Bound states of a network with two attractive vertices and three leads

The wires are AB, AC, AD, BE, BG, CH, DE, EF, FG, FH, GH of length 1. Half-infinite leads start at C (two of them) and D. A continuous ψ has the energy ∫ψ′² + Σαψ(vertex)², with α = −3 at D and G; α = 0 at A, C, E and F; α = 2 at B and H. Count the levels λ = −κ² below the continuum, and bound them.

Bounds on λ and κ are rounded outwards (lower ones down, upper ones up), and for the supersolution κ coth κℓ is rounded down and κ/sinh κℓ up. Percentages and factors come from the printed bounds, and are rounded up.

For given vertex values, named after the vertices, the least energy is approached with ψ linear on the wires and nearly constant on the leads:

3A² + 5B² + 2C² − D² + 3E² + 3F² + 5H² − 2AB − 2AC − 2AD − 2BE − 2BG − 2CH − 2DE − 2EF − 2FG − 2FH − 2GH
= 2(C − A/2 − H/2)² − (D + A + E)² + (7/2)(A − 2B/7 + 2E/7 − H/7)² + (33/7)(B − 5E/33 − 7G/33 − H/33)² + (119/33)(E − 33F/119 − 5G/119 + 4H/119)² + (324/119)(F − 31G/81 − 115H/324)² − (50/81)(G + 113H/50)² + (723/100)H².

With two negative squares, there are exactly two negative levels.

Cutting every wire at its midpoint lowers all levels, and forcing ψ = 0 at a vertex's neighbours raises the lowest. Either way, each attractive vertex is left at the centre of a star, whose κ solves one equation.

vertex | cut star | pinned star
D | κ[1 + 2 tanh(κ/2)] = 3, κ ≤ 1.371 | κ[1 + 2 coth(κ)] = 3, κ ≥ 0.691
G | κ[3 tanh(κ/2)] = 3, κ ≤ 1.544 | unbound: Σ1/ℓ = 3 ≥ 3

So −2.39 ≤ λ₁ ≤ −0.477.

For given vertex values, the least energy plus κ²∫ψ² is a quadratic form. Its matrix Q has the diagonal α + κ×(leads) + Σκ coth κℓ and the off-diagonals −κ/sinh κℓ. At κ = 0.95, (κ coth κℓ, κ/sinh κℓ) is (1.284, 0.865) for ℓ = 1. Rounded down and applied to (29, 17, 9, 102, 32, 23, 54, 13), Q gives

A: 3.852×29 − 0.865×(17 + 9 + 102) = 0.988
B: 5.852×17 − 0.865×(29 + 32 + 54) = 0.009
C: 4.468×9 − 0.865×(29 + 13) = 3.882
D: 0.518×102 − 0.865×(29 + 32) = 0.071
E: 3.852×32 − 0.865×(17 + 102 + 23) = 0.434
F: 3.852×23 − 0.865×(32 + 54 + 13) = 2.961
G: 0.852×54 − 0.865×(17 + 23 + 13) = 0.163
H: 5.852×13 − 0.865×(9 + 23 + 54) = 1.686

Such a positive vector with no negative row (a supersolution) makes Q positive semidefinite, so λ₁ ≥ −0.9025. In general Q has one negative pivot for each level below −κ². Take the pivots from A to H.

At κ = 0.945 they are 3.84, 5.65, 4.25, 0.297, 1.00, 3.10, 0.292, 0.071, and at 0.944 the negative one is H's −0.20, so −0.8931 ≤ λ₁ ≤ −0.8911.
At κ = 0.788 they are 3.60, 5.37, 3.74, −0.066, 17.0, 3.55, 0.240, 0.030, and at 0.787 the negative ones are D's −0.068 and H's −0.026, so −0.6210 ≤ λ₂ ≤ −0.6193.

Against those upper bounds, κ² of the deepest cut stars overstates the binding energies by at most a factor of 2.7 and a factor of 3.1, and the supersolution, with κ set just above the numerical ground state's, overstates the first by at most 1.3%.